Error bounds on the dipole moment μ_z of BeCl

BeCl has a bond of 1.82 Å, with z pointing from Be to Cl. Ĥ is the Coulomb Hamiltonian of 9 electrons (12 more are frozen) in 8 orbitals: 5σ² 6σ² 2π⁴ 7σ¹ of Hartree–Fock (ROHF) in cc-pVTZ, and the 3 virtual combinations closest to the ANO-RCC-MB space. Its rounded integrals define a finite-basis problem, not the continuum one. Energies are in mEh, with totals counted from E(ROHF) = −474.192 Eh. The spin-averaged Fock levels are 5σ −1081 (84% on Cl), 6σ −544 (89% on Cl), 2π −471 (93% on Cl), 7σ −135 (99% on Be), 3π 126 (93% on Be) and 8σ 358 (74% on Be). Percentages are uncertified weights of orbitals on atoms and, below, of vectors in excitations i → a of the ROHF determinant (only the largest are listed).

ψ is the lowest of 616 ²A₁ states (in C₂v), and A is the dipole moment μ_z, Σqz over all charges q, about the centre of nuclear charge (in D). Operators are projected on these states. Atomic orbitals are the valence ANO-RCC-MB functions, projected on the active orbitals and Löwdin-orthogonalized. Enclose ⟨A⟩ in ψ from the means E, a and standard deviations σ, Δ of Ĥ, A in trial states φ: configuration interaction truncated by excitation rank. A sharp floor under the second level may be used. Bounds are rounded outwards. Widths are taken from the printed bounds; other table entries, intermediate steps and diagnostics use unrounded values.

As an exception, ratios quoted in the text come from the printed numbers. Bounds on sin θ are rounded up, and the worst-case cos θ down.

The one-electron matrix of A has the rounded eigenvalues −4.17, −1.55 (×2), 0.28, 4.36, 7.3 (×2), 11.23, and the frozen electrons add −2.50. Filling the unrounded ones from either end with 5 up spins and 4 down spins gives A₋ = −12.2 ≤ A ≤ A₊ = 58.2. Shell by shell, ROHF gives −2.498 (frozen electrons) − 2×1.072 (5σ) − 2×1.147 (6σ) − 4×1.153 (2π) + 10.396 (7σ) ≈ −1.15. The determinant's Δ² = 4×1.84² (2π → 3π) + 2×2.30² (6σ → 8σ) + 2.52² (7σ → 8σ) + 1.15² (6σ → 7σ) + … ≈ 5.65², and its σ² = 138² is 24% 6σ 2π → 3π 8σ, 17% 2π² → 3π² and 13% 5σ 2π → 3π 8σ. The second ²A₁ level (51% 6σ → 7σ), rounded down, is β = 262. A verified Cholesky factorization of Ĥ − β plus a rank-one term proves that only ψ lies below it (this step needs the whole matrix, and is not timed below).

Write ψ = φ cos θ + χ sin θ, with χ ⊥ φ. Any admixture of levels above β adds to the spread of φ's energy, so (Temple, Eckart) tan θ ≤ σ/(β − E), which for CIS is 138.6/(262 + 0.5): at worst, sin θ = 0.4670 and cos θ = 0.8842. If B ⪰ 0 has mean b in φ, Cauchy–Schwarz gives ⟨B⟩ ≥ ⟨ψ|B|φ⟩²/b ≥ (b cos θ − Δ sin θ)²/b for a positive bracket (Weinhold). Here a = −1.12 and Δ = 5.666. For B = A + 12.2 the bracket is 11.08×0.8842 − 5.666×0.4670 = 7.15, so ⟨A⟩ ≥ −12.2 + 7.15²/11.08 ≈ −7.6. For B = 58.2 − A the bracket is 59.32×0.8842 − 5.666×0.4670 = 49.80, so ⟨A⟩ ≤ 58.2 − 49.80²/59.32 ≈ 16.4.

The same steps for each trial state, with the milliseconds taken to find it, give:
φ | dimension | ms | E | σ | a | Δ | sin θ ≤ | lower | upper
ROHF | 1 | <0.1 | 0.0 | 138 | −1.15 | 5.65 | 0.467 | −7.6 | 16.4
CIS | 12 | 0.2 | −0.5 | 139 | −1.12 | 5.67 | 0.467 | −7.6 | 16.4
CISD | 79 | 0.4 | −16.5 | 41.0 | −0.62 | 5.40 | 0.146 | −2.4 | 2.2
CISDT | 258 | 2 | −17.2 | 10.5 | −0.67 | 5.32 | 0.0377 | −1.09 | −0.19
CISDTQ | 478 | 9 | −17.2 | 4.93 | −0.67 | 5.32 | 0.0177 | −0.86 | −0.46
CISDTQ5 | 588 | 14 | −17.2 | 0.701 | −0.667 | 5.32 | 0.00252 | −0.695 | −0.640
CISDTQ56 | 614 | 16 | −17.2 | 0.00760 | −0.66729 | 5.32 | 2.73×10⁻⁵ | −0.66759 | −0.66700

The ROHF value, −1.152313, is first excluded by CISDT, and CISDTQ56 proves that correlation in this space raises ⟨A⟩ by 0.48472 to 0.48532 D. ⟨A⟩ is negative, as CISDT is the first to prove, so that the Cl end is the negative one. The width at CISDTQ56 is 0.12% of 0.485, the distance from ROHF's −1.152 to the uncertified true −0.667.

Diagonalization (uncertified) gives E₀ = −17.23 and ⟨A⟩ = −0.667294, and locates the slack. For some of the trial states, the table compares the bound on sin θ that an exact E₀ would allow with the true value, and then shows what the error χ is made of and how much it changes ⟨A⟩:
φ | E − E₀ | Eckart's √((E − E₀)/(β − E₀)) | true sin θ | χ | unsigned cosine of χ and (A − a)φ | linear term, sin 2θ ⟨χ, Aφ⟩ | ⟨A⟩ − a
CIS | 17 | 0.25 | 0.14 | 84% doubles | 0.24 | 0.38 | 0.46
CISD | 0.78 | 0.053 | 0.022 | 82% triples | 0.21 | −0.049 | −0.042
CISDT | 0.044 | 0.013 | 0.0045 | 84% quadruples | 0.12 | 0.0055 | 0.0058
CISDTQ | 0.0068 | 0.0050 | 0.0015 | 92% 5-fold excitations | 0.023 | 0.00036 | 0.00041
CISDTQ5 | 0.00010 | 0.00062 | 0.00015 | 95% 6-fold excitations | 0.0011 | −1.8×10⁻⁶ | −1.0×10⁻⁶

At CISD, the bound on sin θ is 6.6 times the truth: it allows for an error only 279 above E₀, while the root-mean-square excitation is 1860. For CISD, (A − a)φ is 95% singles and χ mainly triples, and taking the two as parallel overstates the linear term 4.8-fold.

With CISDTQ56's sin θ ≤ 2.73×10⁻⁵, other observables are bounded too:
observable | range | ROHF | a | Δ | lower | upper
spin population of Cl, n↑ − n↓ on that atom for the largest S_z | [−3, 4] | 0.0093 | −0.004395 | 0.498 | −0.004422 | −0.004367
local spin of Cl, S² of the electrons in its valence atomic orbitals | [0, 6] | 0.4758 | 0.563737 | 0.597 | 0.563704 | 0.563771

Varying Be–Cl, with new orbitals, CISDTQ56 gives:
Be–Cl | β − E | σ | sin θ ≤ | range | a | Δ | lower | upper
1.60 Å | 327 | 0.00518 | 1.59×10⁻⁵ | [−11.3, 52.7] | 0.31058 | 5.11 | 0.31041 | 0.31074
1.82 Å | 279 | 0.00760 | 2.73×10⁻⁵ | [−12.2, 58.2] | −0.66729 | 5.32 | −0.66759 | −0.66700
2.10 Å | 212 | 0.0122 | 5.75×10⁻⁵ | [−13.5, 65.3] | −1.9798 | 5.60 | −1.9805 | −1.9791
2.50 Å | 126 | 0.00659 | 5.24×10⁻⁵ | [−15.3, 75.7] | −3.6742 | 6.08 | −3.6749 | −3.6735
2.90 Å | 70 | 0.00184 | 2.65×10⁻⁵ | [−18, 87] | −4.40834 | 6.75 | −4.40871 | −4.40798

So ⟨A⟩ falls at each step from 1.60 Å to 2.90 Å, and it has opposite signs at 1.60 Å and 1.82 Å.